28 free fermions in an undecomino

· · A · ·
B C D E F
G H I J K

A to K are unit squares. Spinless fermions fill the lowest 28 levels λₙ of the continuum −∇² in their union, which has hard walls. Bound each level and the total energy. Which level is sin πx sin πy?

Bounds are rounded outwards (lower ones down, upper ones up). Gaps and percentages come from the printed bounds.

With area 11, the Li–Yau bound on the sum is 2π×28²/11 ≥ 447.8. Cutting the region into rectangles, and freeing each side that isn't entirely wall, lowers every level. A rectangle's levels are π² times the sum of (half-waves/length)² along x and y:

piece | size | hard on | levels/π²
A | 1×1 | left, right, top | 1 + (1/2)² = 5/4; 1 + (3/2)² = 13/4; too high: 2² + (1/2)² = 17/4
BCDEFGHIJK | 5×2 | left, right, bottom | (1/5)² + (1/4)² = 41/400; (2/5)² + (1/4)² = 89/400; (3/5)² + (1/4)² = 169/400; (1/5)² + (3/4)² = 241/400; (4/5)² + (1/4)² = 281/400; (2/5)² + (3/4)² = 289/400; (3/5)² + (3/4)² = 369/400; 1 + (1/4)² = 17/16; (4/5)² + (3/4)² = 481/400; (6/5)² + (1/4)² = 601/400; 1 + (3/4)² = 25/16; (1/5)² + (5/4)² = 641/400; (2/5)² + (5/4)² = 689/400; (3/5)² + (5/4)² = 769/400; (6/5)² + (3/4)² = 801/400; (7/5)² + (1/4)² = 809/400; (4/5)² + (5/4)² = 881/400; (7/5)² + (3/4)² = 1009/400; 1 + (5/4)² = 41/16; (8/5)² + (1/4)² = 1049/400; (6/5)² + (5/4)² = 1201/400; (1/5)² + (7/4)² = 1241/400; (8/5)² + (3/4)² = 1249/400; (2/5)² + (7/4)² = 1289/400; (9/5)² + (1/4)² = 1321/400; (3/5)² + (7/4)² = 1369/400; too high: (7/5)² + (5/4)² = 1409/400

Hard partitions raise every level:

piece | size | levels/π²
A | 1×1 | 1 + 1 = 2; too high: 1 + 2² = 5
BCDEFGHIJK | 5×2 | (1/5)² + (1/2)² = 29/100; (2/5)² + (1/2)² = 41/100; (3/5)² + (1/2)² = 61/100; (4/5)² + (1/2)² = 89/100; (1/5)² + 1 = 26/25; (2/5)² + 1 = 29/25; 1 + (1/2)² = 5/4; (3/5)² + 1 = 34/25; (4/5)² + 1 = 41/25; (6/5)² + (1/2)² = 169/100; 1 + 1 = 2; (7/5)² + (1/2)² = 221/100; (1/5)² + (3/2)² = 229/100; (2/5)² + (3/2)² = 241/100; (6/5)² + 1 = 61/25; (3/5)² + (3/2)² = 261/100; (8/5)² + (1/2)² = 281/100; (4/5)² + (3/2)² = 289/100; (7/5)² + 1 = 74/25; 1 + (3/2)² = 13/4; (9/5)² + (1/2)² = 349/100; (8/5)² + 1 = 89/25; (6/5)² + (3/2)² = 369/100; (1/5)² + 2² = 101/25; (2/5)² + 2² = 104/25; (7/5)² + (3/2)² = 421/100; (9/5)² + 1 = 106/25; too high: 2² + (1/2)² = 17/4

Crouzeix–Raviart levels μₙ on triangles of diameter at most h give 1/λₙ ≤ 1/μₙ + (0.1893h)² (Liu). This proves λ₃₃ ≥ 45.4, which lets the Lehmann–Goerisch method turn 32 piecewise polynomial Ritz functions into lower bounds. Level by level, there are four lower bounds and two upper ones:

n | ≥ cut | ≥ enclosing 5×3 box | ≥ Liu | ≥ Lehmann | ≤ Ritz | ≤ partitioned
1 | 1.01 | 1.49 | 2.67 | 2.6853 | 2.6854 | 2.87
2 | 2.19 | 2.67 | 4.03 | 4.0381 | 4.0382 | 4.05
3 | 4.16 | 4.64 | 5.81 | 5.8296 | 5.8297 | 6.03
4 | 5.94 | 4.78 | 8.72 | 8.7536 | 8.7537 | 8.79
5 | 6.93 | 5.96 | 8.96 | 9.0388 | 9.0389 | 10.27
6 | 7.13 | 7.41 | 11.35 | 11.4104 | 11.4105 | 11.45
7 | 9.10 | 7.93 | 11.92 | 11.9933 | 11.9934 | 12.34
8 | 10.48 | 10.26 | 12.61 | 12.6782 | 12.6783 | 13.43
9 | 11.86 | 10.70 | 15.24 | 15.3457 | 15.3458 | 16.19
10 | 12.33 | 10.96 | 15.92 | 16.0346 | 16.0347 | 16.68
11 | 14.82 | 11.44 | 16.51 | 16.6355 | 16.6356 | 19.74
12 | 15.42 | 13.42 | 19.60 | 19.7392 | 19.7393 | 19.74
13 | 15.81 | 14.25 | 21.51 | 21.7268 | 21.7270 | 21.82
14 | 17.00 | 15.30 | 21.70 | 21.9385 | 21.9386 | 22.61
15 | 18.97 | 16.18 | 23.27 | 23.5392 | 23.5394 | 23.79
16 | 19.76 | 17.94 | 23.70 | 23.9239 | 23.9241 | 24.09
17 | 19.96 | 18.59 | 24.70 | 24.9747 | 24.9748 | 25.76
18 | 21.73 | 19.12 | 27.24 | 27.5932 | 27.5934 | 27.74
19 | 24.89 | 19.73 | 27.84 | 28.1774 | 28.1778 | 28.53
20 | 25.29 | 20.44 | 28.53 | 28.8384 | 28.8389 | 29.22
21 | 25.88 | 21.09 | 30.26 | 30.6153 | 30.6159 | 32.08
22 | 29.63 | 23.73 | 33.51 | 33.9936 | 33.9946 | 34.45
23 | 30.62 | 23.86 | 33.87 | 34.3750 | 34.3766 | 35.14
24 | 30.81 | 24.08 | 34.00 | 34.5402 | 34.5411 | 36.42
25 | 31.80 | 26.36 | 35.35 | 35.8281 | 35.8310 | 39.88
26 | 32.07 | 27.41 | 39.71 | 40.5032 | 40.5082 | 41.06
27 | 32.59 | 27.81 | 39.86 | 40.6089 | 40.6144 | 41.56
28 | 33.77 | 28.99 | 40.97 | 41.7240 | 41.7404 | 41.85

Below, bracketing sums the cut and partitioned columns, and the finer Liu row and the last row sum theirs. The other rows are separate runs. Rows with a polynomial degree use Lehmann–Goerisch and Ritz, on meshes that are plain or graded towards the re-entrant corners. Liu's totals are compared with the last upper bound.

method | size | total ≥ | total ≤ | gap/upper | time
bracketing | 2 and 2 pieces | 511 | 648 | 21% | –
Liu, h = 0.35 | 496 edges | 525.8 | – | 16% | 0.1 s
Liu, h = 0.088 | 8320 edges | 619.3 | – | 1.2% | 2.8 s
degree 2 | 145 functions | no bound, as Ritz value 32 is 48.61 | 662.4 | – | 20 ms
degree 3 | 349 functions | 593 | 631 | 6.0% | 70 ms
degree 3, graded | 553 functions | 602 | 630 | 4.4% | 0.1 s
degree 5, graded | 2181 functions | 627.082 | 627.120 | 0.0061% | 0.4 s

The function sin πx sin πy vanishes on every grid line, so 2π² = 19.739… is an exact level. Only the enclosure of λ₁₂ contains it, so it is that level, and simple. It has 11 nodal domains, where Courant's theorem allows 12.